Bounds on the charge gap of isoxazole in the Hubbard model

The molecule is C₃H₃NO, with the SMILES c1cnoc1. Its five heavy atoms, numbered in that order, have one π orbital each, and the five bonds are 1–2–3–4–5 and 1–5. The Hamiltonian is H = −t Σ hᵢⱼ + Σ εᵢnᵢ + U Σ nᵢ↑nᵢ↓, where hᵢⱼ = Σσ (c†ᵢσ cⱼσ + h.c.) hops along a bond. Here t = 1 and U = 1, so energies are in units of t. The site energy εᵢ is −0.5 on nitrogen 3, −2.5 on oxygen 4, and 0 elsewhere.

E(N) is the lowest energy of this finite lattice model with N π electrons and any spin. We bound Δ = E(7) + E(5) − 2E(6), the model's ionization energy less its electron affinity.

Bounds are rounded outwards (lower ones down, upper ones up). Differences and percentages come from the printed numbers.

The Hückel levels are −3.2789, −1.3604, −0.8110, 0.8802 and 1.5702, so six free electrons close a shell below a gap of 1.6912. Atom by atom, the frontier orbitals are (0.45, −0.22, −0.63, 0.03, 0.59) at −0.8110 and (0.18, 0.43, −0.56, 0.34, −0.59) at 0.8802.

energy | N = 5 | N = 6 | N = 7 | second difference
free electrons | −10.0896 | −10.9006 | −10.0204 | 1.6912
least interaction energy | 0 | 1 | 2 | 0
best determinant found (upper bounds) | −8.742 | −8.997 | −7.550 | 1.702
numerical eigenvector (upper bounds) | −8.792 | −9.071 | −7.594 | 1.756

The numerical eigenvectors have spins 1/2, 0 and 1/2. To prove Δ > 0, lower bounds on E(5) and E(7) must add up to more than 2×(−9.071) = −18.142. For each N we minimize ⟨H⟩ over moments for which ⟨A†B⟩ is a positive semidefinite matrix and ⟨A†(Σnᵢ − N)⟩ = 0, and verify the dual solution in interval arithmetic. For N = 5 and 7 every multiplet has a member with total Sᶻ = ½, so that is fixed too. Operators that lead to an impossible sector are set to annihilate the state. Rung 0 draws A and B from 1, cᵢσ, nᵢ, nᵢ↑nᵢ↓, cᵢ↑cᵢ↓ and the spins Sᵢ, and each later rung adds a family, all together with adjoints, spin-rotated images and i ↔ j.

rung | added | most moments | seconds | E(5) ≥ | E(6) ≥ | E(7) ≥ | Δ ≥ | Δ ≤
0 | – | 145 | 0.2 | −9.399 | −9.893 | −8.021 | 0.722 | 3.400
1 | nᵢ↓cᵢ↑ on the 5 atoms | 205 | 0.3 | −8.851 | −9.104 | −7.629 | 1.662 | 1.822
2 | Sᶻᵢcⱼ↑ + S⁻ᵢcⱼ↓ on the 5 bonds | 410 | 1 | −8.811 | −9.083 | −7.605 | 1.726 | 1.780
3 | Sᶻᵢcₖ↑ + S⁻ᵢcₖ↓ on the 5 pairs i, k two bonds apart | 715 | 3.3 | −8.799 | −9.074 | −7.598 | 1.745 | 1.762
4 | c†ᵢσ cⱼσ′ and cᵢσ cⱼσ′ on the 5 bonds | 905 | 5.5 | −8.798 | −9.074 | −7.597 | 1.747 | 1.762
5 | nᵢcⱼ↑ on the 5 bonds | 1200 | 11 | −8.795 | −9.073 | −7.595 | 1.752 | 1.760

Rung 0 is the first to prove Δ > 0. By the last, six electrons are favoured over both 5 and 7 for every chemical potential between −9.071 + 8.795 = −0.276 and −7.595 + 9.071 = 1.476. From rung 2 on, the interaction provably widens the free gap of 1.6912. Rung 2 shows that the determinants' 1.702 is too low. The last brackets on the three energies are 0.003, 0.002 and 0.001 wide, which makes that on Δ 0.008 wide, or 0.46% of the trial states' |Δ|.

Rung 5 gives these bounds when it is told less about the sector.

rung 5 with | E(5) ≥ | E(6) ≥ | E(7) ≥ | Δ ≥ | Δ ≤
no condition on Sᶻ | −8.801 | −9.073 | −7.597 | 1.744 | 1.760
only ⟨Σnᵢ⟩ = N | −8.801 | −9.073 | −7.597 | 1.744 | 1.760

These are some of the last rung's uncertified moments, with the trial states' in brackets.

moment | N = 5 | N = 6 | N = 7
⟨n₁⟩ | 0.895 (0.894) | 1.092 (1.092) | 1.170 (1.169)
⟨n₂⟩ | 0.917 (0.918) | 1.016 (1.016) | 1.194 (1.194)
⟨n₃⟩ | 0.854 (0.854) | 1.192 (1.193) | 1.506 (1.506)
⟨n₄⟩ | 1.696 (1.698) | 1.724 (1.724) | 1.865 (1.865)
⟨n₅⟩ | 0.637 (0.636) | 0.975 (0.975) | 1.266 (1.265)
Σ⟨nᵢ↑nᵢ↓⟩ | 1.216 (1.222) | 1.743 (1.745) | 2.372 (2.373)